Cluster expansion of a lattice gas on the breathing pyrochlore lattice: how to share the energy among clusters

The infinite breathing pyrochlore lattice has sites (0,0,0), (2,2,0), (2,0,2), (0,2,2), repeated with periods (5,5,0), (5,0,5) and (0,5,5), with metric R² = x² + y² + z². Each site has an occupation n = 0 or 1, and H = Σ V nᵢnⱼ + Σ W nᵢnⱼnₖ − Σ μ nᵢ, counting each pair once, with couplings labelled by symmetry class. W acts on every image of the equilateral triangle (0,0,0), (2,2,0), (2,0,2) (1 per site).

class | R² | example | pairs per site
1 | 8 | (0,0,0) to (2,2,0) | 3/2
2 | 18 | (−3,−3,0) to (0,0,0) | 3/2
3 | 38 | (0,0,0) to (5,−3,2) | 6

Bound the ground-state energy per site, E₀, for (V₁, V₂, V₃, W, μ) = (5, −1, 1, −2, 8), (3, −1, 1, 1, 5) and (4, 1, 1, −2, 14).

With spatial averages θ = ⟨n⟩, P = ⟨nᵢnⱼ⟩ and T = ⟨nᵢnⱼnₖ⟩, the energy per site is E = (3/2)V₁P₁ + (3/2)V₂P₂ + 6V₃P₃ + WT − μθ. If a cluster's energy ε averages to E over its symmetry images, then E₀ ≥ min ε. Equal shares divide each coefficient by the number of such terms in the cluster. Optimized shares, from a linear program, move weight between terms that are congruent under the lattice's symmetries. Consistent marginals also allow differences of congruent products that are not in H, which average to zero too. Every bound is checked exactly on all states. The clusters need not be nested, and a site's letter also stands for its value.

sites | cluster | terms in θ, P₁, P₂, P₃, T | states up to symmetry
6 | a (0,−3,−3), b (5,2,−3), c (0,0,0), d (2,2,0), e (5,−3,2), f (2,0,2) | 6, 3, 3, 6, 1 | 20
7 | a (0,−3,−3), b (−3,0,−3), c (−3,−3,0), d (0,0,0), e (2,2,0), f (2,0,2), g (0,2,2) | 7, 6, 6, 6, 4 | 40
8 | a (−5,−5,0), b (−3,−3,0), c (0,0,0), d (2,2,0), e (−3,−5,2), f (−5,−3,2), g (2,0,2), k (0,2,2) | 8, 12, 1, 4, 8 | 88
12 | a (2,−3,−5), b (5,0,−5), c (2,−5,−3), d (0,−3,−3), e (7,0,−3), f (5,2,−3), g (5,−5,0), k (7,−3,0), l (0,0,0), m (2,2,0), o (5,−3,2), p (2,0,2) | 12, 12, 6, 24, 4 | 218

The 7-site cluster can be checked by hand. The table below lists its states up to symmetry, with their sums of the terms in θ, P₁, P₂, P₃, T, and their energies.
For (5, −1, 1, −2, 8), equal shares for (θ, P₁, P₂, P₃, T) are (−8/7, 5/4, −1/4, 1, −1/2), which gives ε₁ ≥ −85/14. Adding −(25/21)(e + f + g) + (9/14)d + (41/42)(a + b + c) + (11/12)(ef + eg + fg) − (11/12)(de + df + dg) + (5/12)(ad + bd + cd) − (5/12)(ab + ac + bc) − efg + (1/3)(def + deg + dfg) − (1/9)(abd + acd + bcd) + (1/3)abc, which averages to 0, gives ε₁′ ≥ −5/2.
For (3, −1, 1, 1, 5), equal shares are (−5/7, 3/4, −1/4, 1, 1/4), which gives ε₂ ≥ −61/14. Adding −(113/126)(e + f + g) + (5/7)d + (83/126)(a + b + c) + (29/36)(ef + eg + fg) − (29/36)(de + df + dg) + (11/36)(ad + bd + cd) − (11/36)(ab + ac + bc) − (1/18)(abd + acd + bcd) + (1/6)abc, which averages to 0, gives ε₂′ ≥ −5/3.
For (4, 1, 1, −2, 14), equal shares are (−2, 1, 1/4, 1, −1/2), which gives ε₃ ≥ −13/2. Adding −(7/12)(e + f + g) + d + (1/4)(a + b + c) + (11/36)(ef + eg + fg) − (11/36)(de + df + dg) − (13/36)(ad + bd + cd) + (13/36)(ab + ac + bc) − (1/4)efg + (1/12)(def + deg + dfg) + (1/4)(abd + acd + bcd) − (3/4)abc, which averages to 0, gives ε₃′ ≥ −19/4.

abcdefg | sums of its terms | 28ε₁ | 18ε₁′ | 28ε₂ | 36ε₂′ | 4ε₃ | 36ε₃′
0000000 | 0, 0, 0, 0, 0 | 0 | 0 | 0 | 0 | 0 | 0
0000001 | 1, 0, 0, 0, 0 | −32 | −42 | −20 | −58 | −8 | −93
0000011 | 2, 1, 0, 0, 0 | −29 | −45 | −19 | −60 | −12 | −139
0000111 | 3, 3, 0, 0, 1 | −5 | −36 | 10 | 3 | −14 | −165
0001000 | 1, 0, 0, 0, 0 | −32 | −9 | −20 | 0 | −8 | −36
0001001 | 2, 1, 0, 0, 0 | −29 | −45 | −19 | −60 | −12 | −104
0001011 | 3, 3, 0, 0, 1 | −5 | −45 | 10 | −55 | −14 | −140
0001111 | 4, 6, 0, 0, 4 | 26 | −36 | 74 | 24 | −16 | −171
0010000 | 1, 0, 0, 0, 0 | −32 | −3 | −20 | −2 | −8 | −63
0010001 | 2, 0, 0, 1, 0 | −36 | −27 | −12 | −24 | −12 | −120
0010011 | 3, 1, 0, 2, 0 | −5 | −12 | 17 | 10 | −12 | −130
0010100 | 2, 0, 0, 0, 0 | −64 | −45 | −40 | −60 | −16 | −156
0010101 | 3, 1, 0, 1, 0 | −33 | −30 | −11 | −26 | −16 | −166
0010111 | 4, 3, 0, 2, 1 | 19 | −3 | 46 | 73 | −14 | −156
0011000 | 2, 0, 1, 0, 0 | −71 | −9 | −47 | 0 | −15 | −103
0011001 | 3, 1, 1, 1, 0 | −40 | −27 | −18 | −24 | −15 | −135
0011011 | 4, 3, 1, 2, 1 | 12 | −9 | 39 | 17 | −13 | −135
0011100 | 3, 1, 1, 0, 0 | −68 | −45 | −46 | −60 | −19 | −171
0011101 | 4, 3, 1, 1, 1 | −16 | −27 | 11 | −19 | −17 | −171
0011111 | 5, 6, 1, 2, 4 | 43 | 0 | 103 | 96 | −15 | −166
0110000 | 2, 0, 1, 0, 0 | −71 | −18 | −47 | −24 | −15 | −104
0110001 | 3, 0, 1, 2, 0 | −47 | −24 | −11 | −10 | −15 | −125
0110010 | 3, 0, 1, 1, 0 | −75 | −42 | −39 | −46 | −19 | −161
0110011 | 4, 1, 1, 3, 0 | −16 | −9 | 18 | 24 | −15 | −135
0110110 | 4, 1, 1, 2, 0 | −44 | −27 | −10 | −12 | −19 | −171
0110111 | 5, 3, 1, 4, 1 | 36 | 18 | 75 | 123 | −13 | −125
0111000 | 3, 0, 3, 0, 0 | −117 | −23 | −81 | −22 | −21 | −139
0111001 | 4, 1, 3, 2, 0 | −58 | −23 | −24 | −10 | −17 | −135
0111010 | 4, 1, 3, 1, 0 | −86 | −41 | −52 | −46 | −21 | −171
0111011 | 5, 3, 3, 3, 1 | −6 | −5 | 33 | 31 | −15 | −135
0111110 | 5, 3, 3, 2, 1 | −34 | −23 | 5 | −5 | −19 | −171
0111111 | 6, 6, 3, 4, 4 | 53 | 22 | 125 | 146 | −13 | −130
1110000 | 3, 0, 3, 0, 0 | −117 | −39 | −81 | −60 | −21 | −150
1110001 | 4, 0, 3, 2, 0 | −93 | −45 | −45 | −46 | −21 | −171
1110011 | 5, 1, 3, 4, 0 | −34 | −12 | 12 | 24 | −17 | −145
1110111 | 6, 3, 3, 6, 1 | 46 | 33 | 97 | 159 | −11 | −99
1111000 | 4, 0, 6, 0, 0 | −170 | −45 | −122 | −60 | −26 | −171
1111001 | 5, 1, 6, 2, 0 | −111 | −45 | −65 | −48 | −22 | −167
1111011 | 6, 3, 6, 4, 1 | −31 | −9 | 20 | 29 | −16 | −131
1111111 | 7, 6, 6, 6, 4 | 56 | 36 | 140 | 180 | −10 | −90

For (5, −1, 1, −2, 8), take particles only where y ≡ 0, 7 mod 10 (8-site cell, space group P-4m2). Its moments (θ, P₁, P₂, P₃, T) are (1/2, 1/6, 1/2, 1/6, 0), so E₀ ≤ −5/2. The table gives a lowest state of each cluster under equal shares, and its lower bounds. Gaps, in brackets, are relative to the ordering energy (a uniformly random configuration’s energy minus this one’s), −5/4 + 5/2 = 5/4. An entry “same” repeats the bound to its left.

sites | lowest state | equal | optimized | marginals
6 | 110010 | −4 (120%) | −19/6 (53%) | same
7 | 1111000 | −85/14 (286%) | −43/17 (2.4%) | −5/2
8 | 11110000 | −17/4 (140%) | −37/14 (11%) | same
12 | 000110011000 | −19/6 (53%) | same | same

So E₀ = −5/2. On 6 sites equal shares pick 110010, which, averaged over the cluster's symmetries, gives ⟨a⟩ = 1 but ⟨c⟩ = 0, although these are congruent. On 7 sites optimized shares still allow 0000011 (9/34), 0010100 (9/34), 0011100 (9/34), 1110001 (3/34) and 1111000 (2/17), which give ⟨abc⟩ = 7/34 but ⟨abd⟩ = 2/17.

For (3, −1, 1, 1, 5), take particles only at (0,−3,−3), (−3,0,−3), (−3,−3,0), (0,0,0), with periods (10,0,0), (0,10,0), (0,0,10) (16-site cell, space group P-43m). Its moments are (1/4, 0, 1/4, 0, 0), so E₀ ≤ −13/8. Gaps, in brackets, are relative to the ordering energy, −1/8 + 13/8 = 3/2.

sites | lowest state | equal | optimized | marginals
6 | 110010 | −5/2 (58%) | −13/6 (36%) | same
7 | 1111000 | −61/14 (182%) | −37/22 (3.8%) | −5/3 (2.8%)
8 | 11110000 | −13/4 (108%) | −25/14 (11%) | same
12 | 000110011000 | −13/6 (36%) | same | same

So −5/3 ≤ E₀ ≤ −13/8.

For (4, 1, 1, −2, 14), take particles only where y ≡ 2 mod 5 (4-site cell, space group Imm2). Its moments are (1/2, 1/6, 1/6, 1/6, 0), so E₀ ≤ −19/4. Gaps, in brackets, are relative to the ordering energy, −31/8 + 19/4 = 7/8.

sites | lowest state | equal | optimized | marginals
6 | 110010 | −7 (257%) | −53/10 (63%) | same
7 | 1111000 | −13/2 (200%) | −34/7 (12%) | −19/4
8 | 10011111 | −8 (371%) | −73/14 (53%) | same
12 | 010101111010 | −59/12 (19%) | same | same

So E₀ = −19/4.

The linear programs for the two largest clusters took 0.08 s on 8 sites and 0.08 s on 12 sites.